Two-electron density-matrix bounds for H₂NAl, (10e, 10o)

The model geometry is planar C2v, with these bond lengths in Å: Al–N 1.80; each N–H 1.02. Angle: H1–N–H2 108°. H is the Coulomb Hamiltonian of 10 electrons in the 10 natural orbitals of a ¹A₁ CASSCF/cc-pVDZ solution, with 6 inner orbitals (4 a₁, 1 b₁, 1 b₂) kept full. This finite model is defined by its integrals in double precision, and its lower bounds say nothing about the continuum.

Orbitals (C2v labels; main atomic weights; outer means beyond the valence shells):
1 (a₁): σ(Al–N, N–H); N 2s 65%, H 1s 16%
2 (a₁): σ(Al–N, N–H); N 2p 66%, H 1s 23%
3 (b₂): σ(N–H); N 2p 60%, H 1s 38%
4 (b₁): π(Al–N); N 2p 86%, Al 3p 12%
5 (a₁): on Al; Al 3s 74%, Al 3p 21%
6 (b₂): Al 3p
7 (b₁): partly outer N p
8 (a₁): σ*(Al–N, N–H); H 1s 44%, N 2p 26%, non-valence 12%
9 (b₂): σ*(N–H); H 1s 54%, N 2p 34%, non-valence 11%
10 (a₁): σ*(Al–N); Al 3p 36%, N 2s 23%, non-valence 23%

The determinant Φ with occupations |2222200000⟩ lies at −297.5417 hartree. E is H's lowest singlet eigenvalue, in millihartree (mEh) from there, and −E will be called the correlation energy. How closely does each positivity condition bound E, and what does it forbid?

Energy bounds are rounded outwards (lower ones down, upper ones up). The gaps and percentages that follow come from the printed numbers, and are rounded down where marked ≥.

⟨H⟩ is linear in the one- and two-electron density matrices (the moments), so its minimum under conditions that every state obeys is a lower bound, here certified in interval arithmetic. The minimizing moments are called the optimum. With annihilators a, occupations n = a†a and their total N, ⟨B†B⟩ ≥ 0 for any linear combination B of monomials aa (D), a†a† (Q) or a†a (G). For aaa (T1) or a†aa (T2), the three-electron terms cancel in ⟨B†B + BB†⟩ ≥ 0. The moments are spin-invariant, and obey the sum rules ⟨X(N − 10)⟩ = ⟨XS_z⟩ = 0 for X = 1 or a†a. So the 10 electrons form 15 singlet and 30 triplet pairs, as do the 10 holes. The 821 distinct moments fill blocks of these sizes.
operators | A₁ | A₂ | B₁ | B₂
D, Q, spin 0 | 24 | 6 | 10 | 15
D, Q, spin 1 | 14 | 6 | 10 | 15
G, spin 0 | 38 | 12 | 20 | 30
G, spin 1 | 38 | 12 | 20 | 30
T1, spin 1/2 | 105 | 60 | 70 | 95
T1, spin 3/2 | 30 | 30 | 26 | 34
T2, spin 1/2 | 320 | 180 | 212 | 288
T2, spin 3/2 | 135 | 90 | 96 | 129

H couples Φ by V = 83 mEh to a function with occupations |2222020000⟩ that lies Δ = 375 above it, so those two alone reach about Δ/2 − √(V² + Δ²/4) = −18. Full CI (5,072 ¹A₁ functions) gives a state Ψ with the leading weights |2222200000⟩ 0.914, |2222020000⟩ 0.040, |2220202000⟩ 0.0054, |2112200110⟩ 0.0048, |2121201100⟩ 0.0047, |1221201001⟩ 0.0042 and occupations 1.984, 1.977, 1.976, 1.971, 1.913, 0.085, 0.028, 0.023, 0.023, 0.019. Ψ proves E ≤ −131.297 and is numerically exact, so a lower bound's gap to that is its own slack. Among cheaper upper bounds, CISD (112 functions) gives −121.1, CISDT (554 functions) gives −121.5 and CISDTQ (1,749 functions) gives −130.87.

In the ladder, Pauli caps each spin orbital at one electron. An eigenvalue is the least value of a condition's mean square over B with coefficients of norm 1, and the last column has those below −10⁻⁵ of the next two conditions, at each optimum.
conditions | E ≥ | gap | gap over −E | seconds | eigenvalues
D | −6528 | 6396.703 | 4872% | 0.3 | Q −3.9, G −19
D+Pauli | −4875 | 4743.703 | 3613% | 0.3 | Q −1.0, G −5.8
DQ | −1436 | 1304.703 | 994% | 0.4 | G −2.8, T1 −0.50
DG | −153.2 | 21.903 | 17% | 0.5 | Q −0.042, T1 −0.039
DQG | −146.89 | 15.593 | 12% | 0.6 | T1 −0.0080, T2 −0.013
DQG+T1 | −136.69 | 5.393 | 4.1% | 1.5 | T2 −0.0023
DQG+T2 | −131.744 | 0.447 | 0.34% | 8.7 | –
DQG+T1+T2 | −131.744 | 0.447 | 0.34% | 9.2 | –

D alone lets orbital 5 [on Al] hold 4.05 electrons, and Pauli closes 26% of the D gap.

The D+Pauli optimum violates Q, for example on orbital 5 [on Al]. For B = a†₅↑a†₅↓, B†B = (1−n₅↑)(1−n₅↓) = 1 − n₅↑ − n₅↓ + n₅↑n₅↓ has the mean 0.042 in Ψ, but −0.763 in that optimum. In all, Q closes 72% of the D+Pauli gap. Imposing this inequality alone gives E ≥ −4801, or 2.2% of the gain from Q.

The DQ optimum violates G, for example on orbitals 3 [σ(N–H)], 5 [on Al] and 9 [σ*(N–H)]. Take B₁ = a†₃↑a₅↓ and B₂ = a†₉↑a₅↓.
rounded mean of | Ψ | DQ
B₁†B₁ = (1−n₃↑)n₅↓ = n₅↓ − n₃↑n₅↓ | 0.012 | 0.086
B₂†B₂ = n₅↓(1−n₉↑) = n₅↓ − n₅↓n₉↑ | 0.946 | −0.103
B₁†B₂ = −n₅↓a†₉↑a₃↑ | 0.000 | 0.426
The last column's −0.103 for B₂ is already impossible, and the cross term makes it worse. For B = B₁ − B₂, ⟨B†B⟩ = 0.086 − 0.103 − 2×0.426 = −0.869, against 0.958 in Ψ. In all, G closes 99% of the DQ gap. Imposing this 2×2 block alone gives E ≥ −1434, or 0.2% of the gain from G. All of G on these 3 orbitals gives E ≥ −1430, or 0.5% of that gain.

The DG optimum violates Q, for example on orbitals 4 [π(Al–N)] and 7 [partly outer N p]. Take B₁ = a†₇↑a†₇↓ and B₂ = a†₄↑a†₄↓.
rounded mean of | Ψ | DG
B₁†B₁ = (1−n₇↑)(1−n₇↓) = 1 − n₇↑ − n₇↓ + n₇↑n₇↓ | 0.978 | 0.979
B₂†B₂ = (1−n₄↑)(1−n₄↓) = 1 − n₄↑ − n₄↓ + n₄↑n₄↓ | 0.007 | 0.002
B₁†B₂ = a₇↓a₇↑a†₄↑a†₄↓ = a†₄↑a†₄↓a₇↓a₇↑ | −0.077 | −0.089
In the last column the cross term's size exceeds the Cauchy–Schwarz limit √(0.979×0.002) = 0.044. For B = B₁ + 8B₂, ⟨B†B⟩ = 0.979 + 64×0.002 − 16×0.089 = −0.317, against 0.194 in Ψ. In all, Q closes 29% of the DG gap. Imposing this 2×2 block alone gives E ≥ −152.9, or 4.8% of the gain from Q. All of Q on these 2 orbitals gives E ≥ −152.9, or 4.8% of that gain.

The DQG optimum violates T1, for example on orbitals 1 [σ(Al–N, N–H)], 4 [π(Al–N)], 7 [partly outer N p], 9 [σ*(N–H)] and 10 [σ*(Al–N)]. Take B₁ = a₁₀↑a₉↓a₄↑ and B₂ = a₉↓a₇↑a₁↑ (braces are anticommutators).
rounded mean of | Ψ | DQG
{B₁†, B₁} = n₄↑n₉↓n₁₀↑ + (1−n₄↑)(1−n₉↓)(1−n₁₀↑) = 1 − n₄↑ − n₉↓ − n₁₀↑ + n₄↑n₉↓ + n₄↑n₁₀↑ + n₉↓n₁₀↑ | 0.0128 | 0.0166
{B₂†, B₂} = n₁↑n₇↑n₉↓ + (1−n₁↑)(1−n₇↑)(1−n₉↓) | 0.0070 | 0.0018
{B₁†, B₂} = −[n₉↓ + (1−n₉↓)]a†₄↑a†₁₀↑a₇↑a₁↑ = −a†₄↑a†₁₀↑a₇↑a₁↑ | −0.0078 | −0.0084
In the last column the cross term's size exceeds the Cauchy–Schwarz limit √(0.0166×0.0018) = 0.0055. For B = B₁ + 2B₂, ⟨B†B + BB†⟩ = 0.0166 + 4×0.0018 − 4×0.0084 = −0.0098, against 0.0096 in Ψ. In all, T1 closes 65% of the DQG gap. Imposing this 2×2 block alone gives E ≥ −146.82, or 0.7% of the gain from T1. All of T1 on these 5 orbitals gives E ≥ −146.21, or 6.7% of that gain.

The DQG optimum violates T2, for example on orbitals 2 [σ(Al–N, N–H)], 4 [π(Al–N)], 5 [on Al] and 6 [Al 3p]. Take B₁ = a†₄↓a₆↑a₂↑ and B₂ = a†₄↓a₆↑a₅↑.
rounded mean of | Ψ | DQG
{B₁†, B₁} = n₂↑(1−n₄↓)n₆↑ + (1−n₂↑)n₄↓(1−n₆↑) = n₄↓ − n₂↑n₄↓ + n₂↑n₆↑ − n₄↓n₆↑ | 0.0093 | 0.0085
{B₂†, B₂} = (1−n₄↓)n₅↑n₆↑ + n₄↓(1−n₅↑)(1−n₆↑) | 0.0011 | −0.0003
{B₁†, B₂} = [(1−n₄↓)n₆↑ − n₄↓(1−n₆↑)]a†₂↑a₅↑ = −(n₄↓ − n₆↑)a†₂↑a₅↑ | 0.0020 | 0.0038
The last column's −0.0003 for B₂ is already impossible, and the cross term makes it worse. For B = B₁ − 2B₂, ⟨B†B + BB†⟩ = 0.0085 − 4×0.0003 − 4×0.0038 = −0.0079, against 0.0057 in Ψ. In all, T2 closes 97% of the DQG gap. Imposing this 2×2 block alone gives E ≥ −146.84, or 0.3% of the gain from T2. All of T2 on these 4 orbitals gives E ≥ −146.70, or 1.3% of that gain.

The DQG+T1 optimum violates T2, for example on orbitals 4 [π(Al–N)], 7 [partly outer N p], 8 [σ*(Al–N, N–H)], 9 [σ*(N–H)] and 10 [σ*(Al–N)]. Take B₁ = a†₈↓a₈↑a₄↑, B₂ = a†₉↓a₉↑a₄↑, B₃ = a†₁₀↓a₁₀↑a₄↑ and B₄ = a†₇↓a₇↑a₄↑.
rounded mean of | Ψ | DQG+T1
{B₁†, B₁} = n₄↑n₈↑(1−n₈↓) + (1−n₄↑)(1−n₈↑)n₈↓ = n₈↓ + n₄↑n₈↑ − n₄↑n₈↓ − n₈↑n₈↓ | 0.008204 | 0.008495
{B₂†, B₂} = n₄↑n₉↑(1−n₉↓) + (1−n₄↑)(1−n₉↑)n₉↓ | 0.007625 | 0.007814
{B₃†, B₃} = n₄↑n₁₀↑(1−n₁₀↓) + (1−n₄↑)(1−n₁₀↑)n₁₀↓ | 0.007428 | 0.007536
{B₄†, B₄} = n₄↑n₇↑(1−n₇↓) + (1−n₄↑)(1−n₇↑)n₇↓ | 0.001685 | 0.001708
{B₁†, B₂} = [n₄↑ + (1−n₄↑)]a†₈↑a†₉↓a₉↑a₈↓ = a†₈↑a†₉↓a₉↑a₈↓ | −0.002098 | −0.002374
{B₁†, B₃} = [n₄↑ + (1−n₄↑)]a†₈↑a†₁₀↓a₁₀↑a₈↓ = a†₈↑a†₁₀↓a₁₀↑a₈↓ | −0.001379 | −0.001764
{B₁†, B₄} = [n₄↑ + (1−n₄↑)]a†₇↓a†₈↑a₈↓a₇↑ = a†₇↓a†₈↑a₈↓a₇↑ | −0.001081 | −0.001501
{B₂†, B₃} = [n₄↑ + (1−n₄↑)]a†₉↑a†₁₀↓a₁₀↑a₉↓ = a†₉↑a†₁₀↓a₁₀↑a₉↓ | −0.001194 | −0.001535
{B₂†, B₄} = [n₄↑ + (1−n₄↑)]a†₇↓a†₉↑a₉↓a₇↑ = a†₇↓a†₉↑a₉↓a₇↑ | −0.000930 | −0.001180
{B₃†, B₄} = [n₄↑ + (1−n₄↑)]a†₇↓a†₁₀↑a₁₀↓a₇↑ = a†₇↓a†₁₀↑a₁₀↓a₇↑ | −0.001831 | −0.002002
For B = 3B₁ + 3B₂ + 3B₃ + 8B₄, the last column gives ⟨B†B + BB†⟩ = 9×0.008495 + 9×0.007814 + 9×0.007536 + 64×0.001708 − 18×0.002374 − 18×0.001764 − 48×0.001501 − 18×0.001535 − 48×0.001180 − 48×0.002002 = −0.002981, against 0.048659 in Ψ. In all, T2 closes 92% of the DQG+T1 gap. Imposing this 4×4 block alone gains next to nothing. All of T2 on these 5 orbitals gains next to nothing.

The optima's moments, here and above, are uncertified. In this selection, n with no arrow counts both spins, and S is an orbital's spin.
rounded mean of | Ψ | DQG+T1+T2 | DQG+T1 | DQG | DQ
n₁ | 1.984 | 1.984 | 1.983 | 1.979 | 1.330
n₂ | 1.977 | 1.977 | 1.975 | 1.973 | 1.341
n₃ | 1.976 | 1.975 | 1.974 | 1.972 | 1.353
n₄ | 1.971 | 1.970 | 1.967 | 1.964 | 1.432
n₅ | 1.913 | 1.913 | 1.912 | 1.908 | 1.004
n₆ | 0.085 | 0.085 | 0.089 | 0.092 | 0.998
n₇ | 0.028 | 0.029 | 0.030 | 0.034 | 0.568
n₈ | 0.023 | 0.024 | 0.025 | 0.026 | 0.643
n₉ | 0.023 | 0.023 | 0.025 | 0.027 | 0.648
n₁₀ | 0.019 | 0.019 | 0.022 | 0.023 | 0.683
a†₆↑a†₆↓a₅↓a₅↑ | −0.200 | −0.200 | −0.200 | −0.200 | −0.002
a†₇↑a†₇↓a₄↓a₄↑ | −0.077 | −0.077 | −0.079 | −0.083 | −0.322
a†₉↑a†₉↓a₃↓a₃↑ | −0.061 | −0.062 | −0.065 | −0.067 | −0.137
S₄·S₇ | −0.009 | −0.009 | −0.009 | −0.009 | 0.164
S₂·S₈ | −0.007 | −0.007 | −0.007 | −0.007 | −0.138

So −131.744 ≤ E ≤ −131.297. CISD provably holds at least 121.1/146.89 ≥ 82.4% of the correlation energy by DQG, and 121.1/131.744 ≥ 91.9% by DQG+T1+T2.